Temple's inequality for the Bose–Hubbard model on a cube

The bonds ⟨ij⟩ are 1–2, 1–4, 1–5, 2–3, 2–6, 3–4, 3–7, 4–8, 5–6, 5–8, 6–7, 7–8. N bosons have H = −Σ t(bᵢ†bⱼ + bⱼ†bᵢ) + Σ U nᵢ(nᵢ − 1)/2. Enclose the lowest eigenvalue E₀ for
  (a) N = 3; t = 1; U = 6
  (b) N = 3; t = 1; U = 2

Bounds on energies and overlaps are rounded outwards (lower ones down, upper ones up). Percentages come from the rounded numbers as printed.

(a) Use the symmetric wavefunction ψ of the N positions, labelled by the sites' occupations. A hop from a site with n bosons then carries a factor n. No off-diagonal element is positive, so by Perron–Frobenius some ground state is nonnegative and has every symmetry. Up to the site permutations (1 2 3 7 8 5)(4 6), (1 3)(5 7) and (1 6)(4 7), the amplitudes (with their weights) are ψ₁ on 30000000 (8), ψ₂ on 21000000 (72), ψ₃ on 20100000 (72), ψ₄ on 20000010 (24), ψ₅ on 11100000 (144), ψ₆ on 11000010 (144), ψ₇ on 10100100 (48). The weight w counts the configurations that share an amplitude, times N!/Π nᵢ!. H is symmetric for the squared norm Σ wψ², and ⟨H⟩ = Σ wψ(Hψ)/Σ wψ². On the amplitudes, H acts as
  (Hψ)₁ = 18ψ₁ − 9ψ₂
  (Hψ)₂ = −ψ₁ + 4ψ₂ − 2ψ₃ − 4ψ₅
  (Hψ)₃ = −2ψ₂ + 6ψ₃ − ψ₄ − 4ψ₅ − 2ψ₆
  (Hψ)₄ = −3ψ₃ + 6ψ₄ − 6ψ₆
  (Hψ)₅ = −2ψ₂ − 2ψ₃ − 2ψ₅ − 2ψ₆ − ψ₇
  (Hψ)₆ = −ψ₃ − ψ₄ − 2ψ₅ − 3ψ₆ − 2ψ₇
  (Hψ)₇ = −3ψ₅ − 6ψ₆

Delete row and column 6. What is left maps (1, 2, 2, 1, 3, 2) to (0, −9, −5, 0, −16, −9), so none of its levels is below the smallest entry-by-entry ratio of the second vector to the first (Barta). By interlacing, the second level of these equations is at least β = −16/3. Then ⟨(H − E₀)(H − β)⟩ ≥ 0 gives E₀ ≥ ⟨H⟩ − σ²/(β − ⟨H⟩), for a state of variance σ² with ⟨H⟩ < β (Temple), while E₀ ≤ ⟨H⟩.

ψ = (0, 1, 2, 2, 3, 4, 4) has Hψ = (−9, −12, −12, −18, −24, −30, −33), and
  ⟨ψ|ψ⟩ = 72 + 288 + 96 + 1296 + 2304 + 768 = 4824
  ⟨ψ|Hψ⟩ = −864 − 1728 − 864 − 10368 − 17280 − 6336 = −37440
  ⟨Hψ|Hψ⟩ = 648 + 10368 + 10368 + 7776 + 82944 + 129600 + 52272 = 293976
So ⟨H⟩ = −37440/4824 = −520/67 ≤ −7.7611 and σ² = 293976/4824 − (37440/4824)² ≈ 0.7042. In terms of the three sums, Temple's bound is (β⟨ψ|Hψ⟩ − ⟨Hψ|Hψ⟩)/(β⟨ψ|ψ⟩ − ⟨ψ|Hψ⟩), so E₀ ≥ [−(16/3)·(−37440) − 293976]/[−(16/3)·4824 + 37440] = −3929/488 ≥ −8.0513.

ψ = (1, 4, 5, 6, 9, 11, 12) has Hψ = (−18, −31, −42, −45, −70, −86, −93), and
  ⟨ψ|ψ⟩ = 8 + 1152 + 1800 + 864 + 11664 + 17424 + 6912 = 39824
  ⟨ψ|Hψ⟩ = −144 − 8928 − 15120 − 6480 − 90720 − 136224 − 53568 = −311184
  ⟨Hψ|Hψ⟩ = 2592 + 69192 + 127008 + 48600 + 705600 + 1065024 + 415152 = 2433168
So ⟨H⟩ = −311184/39824 ≤ −7.8139 and σ² = 2433168/39824 − (311184/39824)² ≈ 0.0397. Then E₀ ≥ [−(16/3)·(−311184) − 2433168]/[−(16/3)·39824 + 311184] ≥ −7.8300. This state's squared overlap with the ground state is at least (β − ⟨H⟩)/(β − E₀) (Eckart), and so by the lower bound at least 0.993.

Hence −7.8300 ≤ E₀ ≤ −7.8139, a gap of 0.21% of the trial energy's depth below the best unsymmetrized configuration (at 0). Numerically (uncertified) E₀ ≈ −7.8161, so the lower bound has 86% of the slack.

(b) Now
  (Hψ)₁ = 6ψ₁ − 9ψ₂
  (Hψ)₂ = −ψ₁ − 2ψ₃ − 4ψ₅
  (Hψ)₃ = −2ψ₂ + 2ψ₃ − ψ₄ − 4ψ₅ − 2ψ₆
  (Hψ)₄ = −3ψ₃ + 2ψ₄ − 6ψ₆
  (Hψ)₅ = −2ψ₂ − 2ψ₃ − 2ψ₅ − 2ψ₆ − ψ₇
  (Hψ)₆ = −ψ₃ − ψ₄ − 2ψ₅ − 3ψ₆ − 2ψ₇
  (Hψ)₇ = −3ψ₅ − 6ψ₆

Delete row and column 6. What is left maps (4, 5, 4, 2, 5, 3) to (−21, −32, −24, −8, −31, −15), so β = −32/5.

ψ = (2, 3, 3, 3, 4, 4, 4) has Hψ = (−15, −24, −27, −27, −32, −34, −36), and
  ⟨ψ|ψ⟩ = 32 + 648 + 648 + 216 + 2304 + 2304 + 768 = 6920
  ⟨ψ|Hψ⟩ = −240 − 5184 − 5832 − 1944 − 18432 − 19584 − 6912 = −58128
  ⟨Hψ|Hψ⟩ = 1800 + 41472 + 52488 + 17496 + 147456 + 166464 + 62208 = 489384
So ⟨H⟩ = −58128/6920 = −42/5 = −8.4 and σ² = 489384/6920 − (58128/6920)² ≈ 0.1602. Then E₀ ≥ [−(32/5)·(−58128) − 489384]/[−(32/5)·6920 + 58128] ≥ −8.4802.

ψ = (6, 10, 11, 12, 14, 15, 16) has Hψ = (−54, −84, −96, −99, −116, −128, −132), and
  ⟨ψ|ψ⟩ = 288 + 7200 + 8712 + 3456 + 28224 + 32400 + 12288 = 92568
  ⟨ψ|Hψ⟩ = −2592 − 60480 − 76032 − 28512 − 233856 − 276480 − 101376 = −779328
  ⟨Hψ|Hψ⟩ = 23328 + 508032 + 663552 + 235224 + 1937664 + 2359296 + 836352 = 6563448
So ⟨H⟩ = −779328/92568 ≤ −8.4189 and σ² = 6563448/92568 − (779328/92568)² ≈ 0.0249. Then E₀ ≥ [−(32/5)·(−779328) − 6563448]/[−(32/5)·92568 + 779328] ≥ −8.4313. This state's squared overlap with the ground state is at least 0.993.

Hence −8.4313 ≤ E₀ ≤ −8.4189, a gap of 0.15% of the trial energy's depth below the best unsymmetrized configuration (at 0). Numerically E₀ ≈ −8.4212, so the lower bound has 81% of the slack.